Temple's inequality for a Coulomb potential with a 1/r⁴ core in five dimensions

(a) A particle in five dimensions has H = −∇² + V with V = 4/r⁴ − 4/r (ħ²/2m = 1). E₀ is its lowest energy. Enclose E₀ from the mean and variance of H in simple states, with a proved bound on the next level.
(b) As in (a), with V = 9/r⁴ − 4/r.

Bounds are rounded outwards (lower ones down, upper ones up), ρ is rounded down, and energy variances are rounded up. Gaps and percentages come from the rounded numbers as printed.

(a) The ground state has no node, so work among radial states. Here ∇²ψ = ψ″ + 4ψ′/r, with weight r⁴.

Let E₁ be the bottom of the rest of the spectrum in this sector. The Kratzer potential V₀ = 7/(4r²) − 35/(8r) has levels eₙ = −1225/(64(2n + 5)²). Since
  r⁴(V − V₀ + 5/144) = 5r⁴/144 + 3r³/8 − 7r²/4 + 4 = (r − 12/5)²(5r²/144 + 13r/24 + 13/20) + 32/125 ≥ 0
min–max gives E₁ ≥ −25/64 − 5/144 = −245/576.

If E₁ ≥ ρ, then (H − E₀)(H − ρ) ≥ 0, so a state of mean energy η < ρ and variance σ² gives Temple's bounds η − σ²/(ρ − η) ≤ E₀ ≤ η. Take ρ = −13/30.

For ψ = φ = r^(5/2) e^(−r), (H + 1)ψ = (5/r − 55/(4r²) + 4/r⁴)φ. Averaging over the normalized φ², ⟨rⁿ⁺¹⟩/⟨rⁿ⟩ = (n + 10)/2, so ⟨1/r⁸⟩ = 2/2835, ⟨1/r⁶⟩ = 1/945, ⟨1/r⁵⟩ = 2/945, ⟨1/r⁴⟩ = 1/189, ⟨1/r³⟩ = 1/63, ⟨1/r²⟩ = 1/18 and ⟨1/r⟩ = 2/9. Then
  (ψ, (H + 1)ψ) = ⟨5/r − 55/(4r²) + 4/r⁴⟩ = 10/9 − 55/72 + 4/189 = 557/1512
  ‖(H + 1)ψ‖² = ⟨25/r² − 275/(2r³) + 3025/(16r⁴) + 40/r⁵ − 110/r⁶ + 16/r⁸⟩ = 25/18 − 275/126 + 3025/3024 + 16/189 − 22/189 + 32/2835 = 8447/45360
so η = −1 + 557/1512 = −955/1512 and σ² = 8447/45360 − (557/1512)² < 0.0506. Thus E₀ ≥ −955/1512 − 0.0506/(−13/30 + 955/1512) > −0.887.

So −0.887 ≤ E₀ ≤ −0.631, a gap of 36% of the binding energy. Numerically (uncertified) E₀ ≈ −0.7188. On the same scale the lower bound misses it by 23%, and the upper by 12%. By Eckart's inequality this state has a squared overlap of at least (ρ − η)/(ρ − E₀) ≥ (1499/7560)/(−13/30 + 0.887) ≥ 0.43 with the true one.

(b) The Kratzer potential V₀ = 22/(9r²) − 40/(9r) has levels eₙ = −400/(9(3n + 8)²). Since
  r⁴(V − V₀ + 2/81) = 2r⁴/81 + 4r³/9 − 22r²/9 + 9 = (r − 3)²(2r²/81 + 16r/27 + 8/9) + 1 ≥ 0
min–max gives E₁ ≥ −400/1089 − 2/81 = −3842/9801.

Take ρ = −2/5.

For ψ = φ = r³ e^(−r), (H + 1)ψ = (6/r − 18/r² + 9/r⁴)φ. Averaging over the normalized φ², ⟨rⁿ⁺¹⟩/⟨rⁿ⟩ = (n + 11)/2, so ⟨1/r⁸⟩ = 2/14175, ⟨1/r⁶⟩ = 2/4725, ⟨1/r⁵⟩ = 1/945, ⟨1/r⁴⟩ = 1/315, ⟨1/r³⟩ = 1/90, ⟨1/r²⟩ = 2/45 and ⟨1/r⟩ = 1/5. Then
  (ψ, (H + 1)ψ) = ⟨6/r − 18/r² + 9/r⁴⟩ = 6/5 − 4/5 + 1/35 = 3/7
  ‖(H + 1)ψ‖² = ⟨36/r² − 216/r³ + 324/r⁴ + 108/r⁵ − 324/r⁶ + 81/r⁸⟩ = 8/5 − 12/5 + 36/35 + 4/35 − 24/175 + 2/175 = 38/175
so η = −1 + 3/7 = −4/7 and σ² = 38/175 − (3/7)² = 41/1225. Thus E₀ ≥ −4/7 − (41/1225)/(−2/5 + 4/7) = −23/30 > −0.767.

So −0.767 ≤ E₀ ≤ −0.571, a gap of 31% of the binding energy. Numerically (uncertified) E₀ ≈ −0.6345. On the same scale the lower bound misses it by 21%, and the upper by 10%. By Eckart's inequality this state has a squared overlap of at least (ρ − η)/(ρ − E₀) ≥ (6/35)/(−2/5 + 0.767) ≥ 0.46 with the true one.